Building Bazley's bound for ¹A₁′, ³E′ and ¹E′ in He₃⁴⁺ beside a charge −1/2 (centred triangle, R = 1.25 bohr)

Two electrons move in the continuum around fixed point charges: He(1), He(2) and He(3) form an equilateral triangle, at a distance R from X at its centre, where R = 1.25. In atomic units Ĥ = h₁ + h₂ + 1/r₁₂, with h = −∇²/2 + (1/2)/r_X − 2/r_He(1) − 2/r_He(2) − 2/r_He(3). Energies omit the Coulomb energy among the centres, −3·1/1.25 + 3·4/2.165 ≈ 3.143. The point group is D3h, with X at (0, 0, 0), He(1) at (1.25, 0, 0), He(2) at (−0.63, 1.08, 0) and He(3) at (−0.63, −1.08, 0). In each of the sectors ¹A₁′ (totally symmetric), ³E′ (transforming like x) and ¹E′, the levels are E₀ ≤ E₁ ≤ …, with each multiplet counted once. Which configurations carry the lower bound on E₀?

Bounds are rounded outwards (lower ones down, upper ones up), and M's diagonal is rounded up with a margin. Gaps and percentages come from the printed numbers.

The states of h below −0.75 are counted by the eigenvalues above 1 of its Birman–Schwinger kernel. Expanding that in 2024 Sturmians, with a bound on the rest, shows that eigenvalue number 29 is at most 0.962, so there are only 28: 6×a₁′ + 6×e′ + 3×a₂″ + 3×e″ + a₂′. Gaussian orbitals |i⟩ approximate those, and 3×a₁′ + a₂′ + 3×e′ + e″ more, marked °, allow for correlation. Bounds on their residuals prove h ≥ Σ eᵢ|i⟩⟨i| − 0.75(1 − P), where P projects on all 40. These are the main ones used below, with their radius about the centre of |charge|, their mean inverse distance from each kind of centre (which shows where they sit) and their e:

orbital | √⟨r²⟩ | ⟨1/r_X⟩ | ⟨1/r_He(1)⟩ | e
1a₁′ | 1.36 | 0.90 | 0.95 | −3.702
1e′ | 1.50 | 0.76 | 1.02 | −3.304
2e′ | 2.17 | 0.55 | 0.55 | −1.729
2a₁′ | 2.4 | 0.70 | 0.54 | −1.639
3a₁′ | 2.4 | 0.50 | 0.53 | −1.554
3e′ | 3.1 | 0.40 | 0.42 | −1.353
5a₁′ | 4.6 | 0.34 | 0.29 | −0.921
6e′ | 5.4 | 0.25 | 0.25 | −0.785
8a₁′° | 3.5 | 0.56 | 0.48 | −0.434
8e′° | 2.5 | 0.67 | 0.67 | −0.311
9a₁′° | 3.1 | 0.56 | 0.82 | −0.289
9e′° | 3.2 | 0.55 | 0.80 | −0.181

Without repulsion a configuration has its bare energy, the sum of its e. A state with an electron outside P is only known to lie above −3.702 − 0.75 = −4.452, a ceiling on every bound from these orbitals. Bazley's projection restores part of the repulsion: by Cauchy–Schwarz, 1/r₁₂ is at least the operator that is (Q r₁₂ Q)⁻¹ on a set Q of configurations and 0 elsewhere, so that replacement lowers every level. A bound is set either by an eigenvalue of the matrix inside Q or by something left outside. Q starts from the lowest configuration. Each later step adds the lowest one outside if that holds the bound down, and otherwise the one that gains most at that step. The first few give a certificate: with their bare energies D on a diagonal and a rounded matrix M ≥ Q r₁₂ Q, completing squares in D + M⁻¹ − x leaves as many negative ones as there are eigenvalues below x. That is done with the exact M⁻¹ and shown rounded, without terms under 0.0005, and rounding M and x can leave it a little below the table's row for the same configurations. The conclusions use each table's last row, and not these short certificates.

¹A₁′ has 9·10/2 (a₁′⊗a₁′) + 9·10/2 (e′⊗e′) + 3·4/2 (a₂″⊗a₂″) + 4·5/2 (e″⊗e″) + 2·3/2 (a₂′⊗a₂′) = 109 configurations. From above, 256 correlated Gaussians give −6.7772, which leaves 0.6268 to recover from bare (1a₁′)².

added to Q | its bare energy | bound set by | E₀ ≥ | recovered
(1a₁′)² | −3.702 − 3.702 = −7.404 | Q's matrix | −6.840 | 90.0%
(1e′)² | −3.304 − 3.304 = −6.608 | Q's matrix | −6.821 | 93.0%
1a₁′ 2a₁′ | −3.702 − 1.639 = −5.341 | Q's matrix | −6.811 | 94.6%
1a₁′ 5a₁′ | −3.702 − 0.921 = −4.623 | Q's matrix | −6.809 | 94.9%
1a₁′ 8a₁′° | −3.702 − 0.434 = −4.136 | Q's matrix | −6.806 | 95.4%
1a₁′ 9a₁′° | −3.702 − 0.289 = −3.991 | Q's matrix | −6.804 | 95.7%
1a₁′ 3a₁′ | −3.702 − 1.554 = −5.256 | Q's matrix | −6.803 | 95.9%
all 109 |  | Q's matrix | −6.790 | 98.0%

For the first three, with x = −6.811:

rows of M | rows of M⁻¹, to four decimals | diagonal of D + M⁻¹ − x
1.771  −0.592  −0.348 | 0.6571  0.2396  0.0626 | 0.0641
−0.592  1.542  0.311 | 0.2396  0.7529  −0.0613 | 0.9559
−0.348  0.311  2.461 | 0.0626  −0.0613  0.4229 | 1.8929

The quadratic form is about 1.893(v₃ + 0.033v₁ − 0.032v₂)² + 0.954(v₂ + 0.253v₁)² + 0.0008v₁². Outside Q nothing is below 1a₁′ 3a₁′ at −5.256, so E₀ ≥ −6.811.

³E′ has 9·9 (a₁′⊗e′) + 9·8/2 (e′⊗e′) + 9·2 (e′⊗a₂′) + 3·4 (a₂″⊗e″) + 4·3/2 (e″⊗e″) = 153 configurations. From above, 256 correlated Gaussians give −6.5339, which leaves 0.4721 to recover from bare 1a₁′ 1e′.

added to Q | its bare energy | bound set by | E₀ ≥ | recovered
1a₁′ 1e′ | −3.702 − 3.304 = −7.006 | Q's matrix | −6.567 | 93.0%
1e′ 2a₁′ | −3.304 − 1.639 = −4.943 | Q's matrix | −6.559 | 94.7%
1e′ 2e′ | −3.304 − 1.729 = −5.033 | Q's matrix | −6.555 | 95.5%
1a₁′ 3e′ | −3.702 − 1.353 = −5.055 | Q's matrix | −6.553 | 96.0%
1a₁′ 8e′° | −3.702 − 0.311 = −4.013 | Q's matrix | −6.552 | 96.2%
1e′ 5a₁′ | −3.304 − 0.921 = −4.225 | Q's matrix | −6.551 | 96.4%
1e′ 8a₁′° | −3.304 − 0.434 = −3.738 | Q's matrix | −6.550 | 96.6%
all 153 |  | Q's matrix | −6.539 | 98.9%

For the first three, with x = −6.558:

rows of M | rows of M⁻¹, to four decimals | diagonal of D + M⁻¹ − x
2.29  −0.38  −0.25 | 0.4517  0.0627  0.0426 | 0.0037
−0.38  2.65  0.13 | 0.0627  0.3870  −0.0141 | 2.0020
−0.25  0.13  2.46 | 0.0426  −0.0141  0.4116 | 1.9366

The quadratic form is about 2.002(v₂ + 0.031v₁ − 0.007v₃)² + 1.936(v₃ + 0.022v₁)² + 0.0008v₁². Outside Q nothing is below 1a₁′ 2e′ at −5.431, so E₀ ≥ −6.558, against the table's −6.555.

¹E′ has 9·9 (a₁′⊗e′) + 9·10/2 (e′⊗e′) + 9·2 (e′⊗a₂′) + 3·4 (a₂″⊗e″) + 4·5/2 (e″⊗e″) = 166 configurations. From above, 256 correlated Gaussians give −6.3276, which leaves 0.6784 to recover from bare 1a₁′ 1e′.

added to Q | its bare energy | bound set by | E₀ ≥ | recovered
1a₁′ 1e′ | −3.702 − 3.304 = −7.006 | (1e′)² | −6.608 | 58.7%
(1e′)² | −3.304 − 3.304 = −6.608 | Q's matrix | −6.373 | 93.3%
1a₁′ 3e′ | −3.702 − 1.353 = −5.055 | Q's matrix | −6.368 | 94.0%
1a₁′ 9e′° | −3.702 − 0.181 = −3.883 | Q's matrix | −6.366 | 94.3%
1a₁′ 6e′ | −3.702 − 0.785 = −4.487 | Q's matrix | −6.363 | 94.8%
1e′ 2a₁′ | −3.304 − 1.639 = −4.943 | Q's matrix | −6.361 | 95.1%
1e′ 2e′ | −3.304 − 1.729 = −5.033 | Q's matrix | −6.358 | 95.5%
all 166 |  | Q's matrix | −6.340 | 98.2%

For the first three, with x = −6.369:

rows of M | rows of M⁻¹, to four decimals | diagonal of D + M⁻¹ − x
1.441  −0.569  −0.254 | 0.7955  0.2315  0.0575 | 0.1585
−0.569  1.936  0.079 | 0.2315  0.5844  0.0040 | 0.3454
−0.254  0.079  3.195 | 0.0575  0.0040  0.3175 | 1.6315

The quadratic form is about 1.631(v₃ + 0.035v₁ + 0.002v₂)² + 0.345(v₂ + 0.670v₁)² + 0.0015v₁². Outside Q nothing is below 1a₁′ 2e′ at −5.431, so E₀ ≥ −6.369, against the table's −6.368. Ignoring everything outside Q, 1a₁′ 1e′ alone, with its own ⟨r₁₂⟩, would give the false −7.006 + 1/1.440 ≈ −6.312. Using only M's diagonal would give −6.312, which is 0.0156 above the upper bound.

Taking out of the full Q every configuration with an orbital of one symmetry lowers the bounds by:

orbitals | ¹A₁′ | ³E′ | ¹E′
a₁′ | 0.614 (to bare (1a₁′)²) | 0.467 (to bare 1a₁′ 1e′) | 0.666 (to bare 1a₁′ 1e′)
e′ | 0.023 | 0.467 (to bare 1a₁′ 1e′) | 0.666 (to bare 1a₁′ 1e′)
a₂″ | 0.002 | 0.001 | 0.001
e″ | 0.001 | 0.001 | 0.001
a₂′ | under 0.001 | 0.001 | under 0.001

The full bounds took 25 s. In the vector that attains each (uncertified), the slack comes from the projected repulsion and from replacing h by e. Those two parts reach from the unrounded bound up to that vector's own true energy, and so need not add up to the gap to the Gaussians' upper bound. That gap is also given relative to the ionization energy (the ion's ground energy, from a separate trial function, less this level's upper bound: −3.701 + 6.777 = 3.076 for ¹A₁′, −3.701 + 6.533 = 2.832 for ³E′, −3.701 + 6.327 = 2.626 for ¹E′).

sector | leading weights | true − projected repulsion | ⟨h₁ + h₂⟩ − bare | gap
¹A₁′ | (1a₁′)² 0.923, (1e′)² 0.072, 1a₁′ 2a₁′ 0.0027 | 0.5598 − 0.5468 = 0.0130 | 0.0019 | 0.0128 (0.42%)
³E′ | 1a₁′ 1e′ 0.996, 1e′ 2a₁′ 0.0014, 1e′ 2e′ 0.00070 | 0.4627 − 0.4596 = 0.0031 | 0.0020 | 0.0051 (0.18%)
¹E′ | 1a₁′ 1e′ 0.649, (1e′)² 0.345, 1a₁′ 3e′ 0.0016 | 0.5295 − 0.5173 = 0.0122 | 0.0024 | 0.0124 (0.47%)